Which solvable potential comes closest to a sum of inverse powers in five dimensions?

In the continuum in five dimensions, H = −∇² + V(r) (ħ = 1, mass ½), with V(r) = −2/r − 1/r^(3/2). With n radial nodes, bound the levels (n = 0, ℓ = 0), (n = 1, ℓ = 0), (n = 0, ℓ = 2) and (n = 2, ℓ = 0) by pointwise comparison with solvable potentials. Errors, in brackets, are relative to the binding energy.

Bounds are rounded outwards (lower ones down, upper ones up); bounds on U − W may have an extra margin. Errors and the gap come from the printed numbers.

Let U be V plus the centrifugal term. If U − W ≥ c everywhere, min–max puts each level above c plus W's level, and U − W ≤ c puts it below. Each c is proved in interval arithmetic, for rounded parameters. Only some of the forms tried are listed. On each side the last is the best, leaving aside any that barely improves on a simpler one. Errors are measured from the middle of the node count's interval.

For n = 0, ℓ = 0, U = −2/r − 1/r^(3/2) + 2/r², and a validated node count gives −0.44314 < E < −0.44313.
- The Kratzer form, W = s(s − 1)/r² − b/r, has the level −b²/(2n + 2s)². With s = 1.75 and b = 2.36: W = 1.3125/r² − 2.36/r and U − W ≥ −0.002, tightest at r ≈ 1.9. Adding −(2.36/3.5)² ≈ −0.4547 gives E ≥ −0.457 (3.1%).
- The Eckart form, W = s(s − 1)α²/sinh²(αr) − bα coth(αr), has the level −b²/(2n + 2s)² − α²(n + s)² if b > 2α(n + s)². With α = 0.094, s = 1.84 and b = 2.64: W = 0.0136569216/sinh²(0.094r) − 0.24816 coth(0.094r) and U − W ≥ 0.09862, tightest at r ≈ 3.9. Adding −(2.64/3.68)² − 0.17296² ≈ −0.54457 gives E ≥ −0.4460 (0.65%).
- The oscillator form, W = s(s − 1)/r² + b²r², has the level b(4n + 2s + 1). With s = 2 and b = 0.118: W = 2/r² + 0.013924r² and U − W ≤ −0.8307, tightest at r ≈ 4.6. Adding 0.118·5 ≈ 0.5900 gives E ≤ −0.240 (46%).
- Coulomb, with s = 2 and b = 2.9: W = 2/r² − 2.9/r and U − W ≤ 0.1081, tightest at r ≈ 2.8. Adding −(2.9/4)² ≈ −0.5256 gives E ≤ −0.417 (5.9%).
- From above, the search found no gain from moving s away from 2 in the Coulomb and oscillator forms.
The gap is 6.5%. This is how far the two best curves lie from U:
r | 0.98 | 1.8 | 3.1 | 5 | 7.3
probability inside r | 2% | 14% | 49% | 85% | 98%
Eckart, below | 0.0090 | 0.0016 | 0.0003 | 0.0008 | 0.0061
Coulomb, above | 0.2205 | 0.0222 | 0.0010 | 0.0175 | 0.0355

For n = 1, ℓ = 0, U = −2/r − 1/r^(3/2) + 2/r², and a validated node count gives −0.17215 < E < −0.17214.
- Kratzer, with s = 1.69 and b = 2.3: W = 1.1661/r² − 2.3/r and U − W ≥ 0, tightest at r ≈ 2.8 and ∞. Adding −(2.3/5.38)² ≈ −0.1828 gives E ≥ −0.183 (6.3%).
- Eckart, with α = 0.044, s = 1.81 and b = 2.52: W = 0.0028383696/sinh²(0.044r) − 0.11088 coth(0.044r) and U − W ≥ 0.04267, tightest at r ≈ 9.8. Adding −(2.52/5.62)² − 0.12364² ≈ −0.21635 gives E ≥ −0.1737 (0.90%).
- Oscillator, with s = 2 and b = 0.0155: W = 2/r² + 0.00024025r² and U − W ≤ −0.2013, tightest at r ≈ 17. Adding 0.0155·9 ≈ 0.1395 gives E ≤ −0.061 (65%).
- Coulomb, with s = 2 and b = 2.57: W = 2/r² − 2.57/r and U − W ≤ 0.0275, tightest at r ≈ 6.9. Adding −(2.57/6)² ≈ −0.18347 gives E ≤ −0.155 (10%).

For n = 0, ℓ = 2, U = −2/r − 1/r^(3/2) + 12/r², and a validated node count gives −0.0816117 < E < −0.0816116.
- Kratzer, with s = 3.74 and b = 2.14: W = 10.2476/r² − 2.14/r and U − W ≥ −0.000221, tightest at r ≈ 12. Adding −(2.14/7.48)² ≈ −0.081851 gives E ≥ −0.08208 (0.57%).
- Eckart, with α = 0.013, s = 3.84 and b = 2.27: W = 0.0018430464/sinh²(0.013r) − 0.02951 coth(0.013r) and U − W ≥ 0.0081735, tightest at r ≈ 15. Adding −(2.27/7.68)² − 0.04992² ≈ −0.0898554 gives E ≥ −0.081682 (0.086%).
- Oscillator, with s = 4 and b = 0.0147: W = 12/r² + 0.00021609r² and U − W ≤ −0.19411, tightest at r ≈ 18. Adding 0.0147·9 ≈ 0.13230 gives E ≤ −0.0618 (24%).
- Coulomb, with s = 4 and b = 2.41: W = 12/r² − 2.41/r and U − W ≤ 0.01022, tightest at r ≈ 13. Adding −(2.41/8)² ≈ −0.09075 gives E ≤ −0.0805 (1.4%).

For n = 2, ℓ = 0, U = −2/r − 1/r^(3/2) + 2/r², and a validated node count gives −0.08949 < E < −0.08948.
- Kratzer, with s = 1.63 and b = 2.26: W = 1.0269/r² − 2.26/r and U − W ≥ 0, tightest at r ≈ 3.9 and ∞. Adding −(2.26/7.26)² ≈ −0.096904 gives E ≥ −0.0970 (8.4%).
- Eckart, with α = 0.024, s = 1.77 and b = 2.43: W = 0.0007850304/sinh²(0.024r) − 0.05832 coth(0.024r) and U − W ≥ 0.0213, tightest at r ≈ 18. Adding −(2.43/7.54)² − 0.09048² ≈ −0.11205 gives E ≥ −0.0908 (1.5%).
- Oscillator, with s = 2 and b = 0.00454: W = 2/r² + 0.0000206116r² and U − W ≤ −0.08666, tightest at r ≈ 38. Adding 0.00454·13 ≈ 0.05902 gives E ≤ −0.0276 (69%).
- Coulomb, with s = 2 and b = 2.41: W = 2/r² − 2.41/r and U − W ≤ 0.01022, tightest at r ≈ 13. Adding −(2.41/8)² ≈ −0.09075 gives E ≤ −0.0805 (10%).

By these comparisons, the step from (n = 2, ℓ = 0) up to (n = 0, ℓ = 2) is between −0.002 and 0.011, which leaves their order open.